Certifying the spin gap of a C₁₁H₁₁ radical with one heptagon in the extended Hubbard model

The molecule is C₁₁H₁₁, with the SMILES [CH2]C=CC=C1C=CC=CC=C1. Its 11 carbons, numbered in that order, have one π orbital each, and the 11 bonds are 1–2–…–11 and 5–11. The Hamiltonian is H = −t Σ hᵢⱼ + U Σ nᵢ↑nᵢ↓ + V Σ (nᵢ − 1)(nⱼ − 1), where hᵢⱼ = Σσ (c†ᵢσ cⱼσ + h.c.) hops along a bond. Here t = 1, U = 4 and V = 1 on the bonds, so energies are in units of t.

For 11 π electrons in this finite lattice model, E(S) is the lowest energy with total spin S. Which spin lies lowest, and by how much?

Bounds are rounded outwards (lower ones down, upper ones up). Gaps and percentages come from the rounded numbers.

The Hückel levels are −2.143, −1.689, −1.326, −1.247, −0.574, 0.267, 0.445, 0.849, 1.548, 1.802 and 2.068, so 11 free electrons leave an open shell, with one in the orbital at 0.267. Atom by atom, the frontier orbital is (0.46, −0.12, −0.43, 0.24, 0.37, −0.17, −0.32, 0.25, 0.25, −0.32, −0.17) at 0.267. The odd ring on atoms 5, 6, 7, 8, 9, 10 and 11 puts the graph outside Lieb's theorem. The table has the first four of the six possible spins.

S | multiplets | free electrons | E(S) ≤ (Lanczos vector)
1/2 | 104,544 | −13.69 | −7.240
3/2 | 81,675 | −12.67 | −6.675
5/2 | 24,200 | −10.58 | −5.493
7/2 | 2,904 | −7.70 | −3.907

The trial states suggest Δ = E(3/2) − E(1/2) ≈ 0.565, but a positive lower bound on Δ needs a lower bound on E(3/2) above −7.240. We minimize ⟨H⟩ over moments for which ⟨A†B⟩ is a positive semidefinite matrix, and verify the dual solution in interval arithmetic. The sector enters as ⟨A†Z⟩ = 0 for Z = Σnᵢ − 11 and the total Sᶻ − S and S⁺, which annihilate a multiplet's top state. Moments are averaged over the symmetry (6↔11, 7↔10, 8↔9). Rung 0 draws A and B from 1, cᵢσ, nᵢ, nᵢ↑nᵢ↓, cᵢ↑cᵢ↓ and the spins Sᵢ, and each later rung adds a family, all together with adjoints, spin-rotated images and i ↔ j.

rung | added | moments | seconds | E(1/2) ≥ | E(3/2) ≥ | Δ ≥ | Δ ≤
0 | – | 457 and 457 | 1.1 | −13.608 | −12.565 | −5.325 | 6.933
1 | nᵢ↓cᵢ↑ on the 11 atoms | 655 and 655 | 1.5 | −9.549 | −8.793 | −1.553 | 2.874
2 | c†ᵢσ cⱼσ′ and cᵢσ cⱼσ′ on the 11 bonds | 1707 and 1707 | 15 | −8.211 | −7.455 | −0.215 | 1.536
3 | Sᶻᵢcⱼ↑ + S⁻ᵢcⱼ↓ on the 11 bonds | 2341 and 2341 | 26 | −7.898 | −7.262 | −0.022 | 1.223
4 | nᵢcⱼ↑ on the 11 bonds | 3372 and 3372 | 61 | −7.805 | −7.126 | 0.114 | 1.130

Rung 4 is the first to prove Δ > 0, and the last bracket is 180% as wide as the expected gap. For the other spins, rung 2 without the condition on S⁺ gives E(S) ≥ −6.085 for all S ≥ 5/2. So the ground state is a doublet, and these bounds put every other spin at least 0.114 higher. The differences of each rung's two lower bounds, 0.756, 0.756, 0.636 and 0.679 from rung 1 on, are only estimates. At rung 2, a rotation-invariant mixture with only ⟨S²⟩ ≥ 15/4 has 750 moments and gives E(3/2) ≥ −8.116, a loss of 0.661. Keeping Sᶻ = 3/2 but dropping the condition on S⁺ gives −7.458, a loss of 0.003.

Some uncertified moments at rung 4, beside the symmetry-averaged trial states', are:

moment | S = 1/2, optimum | S = 1/2, trial | S = 3/2, optimum | S = 3/2, trial
⟨Sᶻ₁⟩ | 0.092 | 0.160 | 0.328 | 0.353
⟨Sᶻ₂⟩ | −0.012 | −0.074 | 0.050 | −0.014
⟨Sᶻ₃⟩ | 0.067 | 0.177 | 0.133 | 0.175
⟨Sᶻ₄⟩ | 0.006 | −0.095 | 0.213 | 0.241
⟨Sᶻ₅⟩ | 0.041 | 0.177 | 0.029 | −0.077
⟨Sᶻ₆⟩ | 0.063 | −0.063 | 0.181 | 0.286
⟨Sᶻ₇⟩ | 0.039 | 0.119 | 0.065 | −0.034
⟨Sᶻ₈⟩ | 0.051 | 0.023 | 0.128 | 0.159
⟨h₁₂⟩ | 1.324 | 1.379 | 0.882 | 0.925
⟨h₂₃⟩ | 0.910 | 0.856 | 1.167 | 1.247
⟨h₃₄⟩ | 1.214 | 1.169 | 0.835 | 0.602
⟨h₄₅⟩ | 0.935 | 0.988 | 0.954 | 1.132
⟨h₅₆⟩ | 0.935 | 0.788 | 0.906 | 0.826
⟨h₆₇⟩ | 1.147 | 1.330 | 0.997 | 0.887
⟨h₇₈⟩ | 1.028 | 0.721 | 1.090 | 1.282
⟨h₈₉⟩ | 1.117 | 1.376 | 0.924 | 0.636
electrons per orbital at −0.574 | 1.644 | 1.656 | 1.180 | 1.082
electrons per orbital at 0.267 | 0.748 | 0.972 | 0.892 | 0.857
electrons per orbital at 0.445 | 0.566 | 0.304 | 0.769 | 0.964
electrons per orbital at 0.849 | 0.261 | 0.316 | 0.476 | 0.377
electrons per orbital at 1.548 | 0.135 | 0.153 | 0.176 | 0.191

For other values of V the first rungs give these lower bounds on Δ.

V | E(1/2) ≤ | E(3/2) ≤ | difference | rung 1 | rung 2 | rung 3
0 | −6.152 | −5.691 | 0.461 | −0.455 | −0.278 | 0.051
0.5 | −6.653 | −6.147 | 0.506 | −0.934 | −0.257 | 0.017
2 | −8.890 | −8.075 | 0.815 | −3.328 | −0.132 | −0.097
4 | −20.560 | −16.356 | 4.204 | −4.045 | 1.657 | 1.662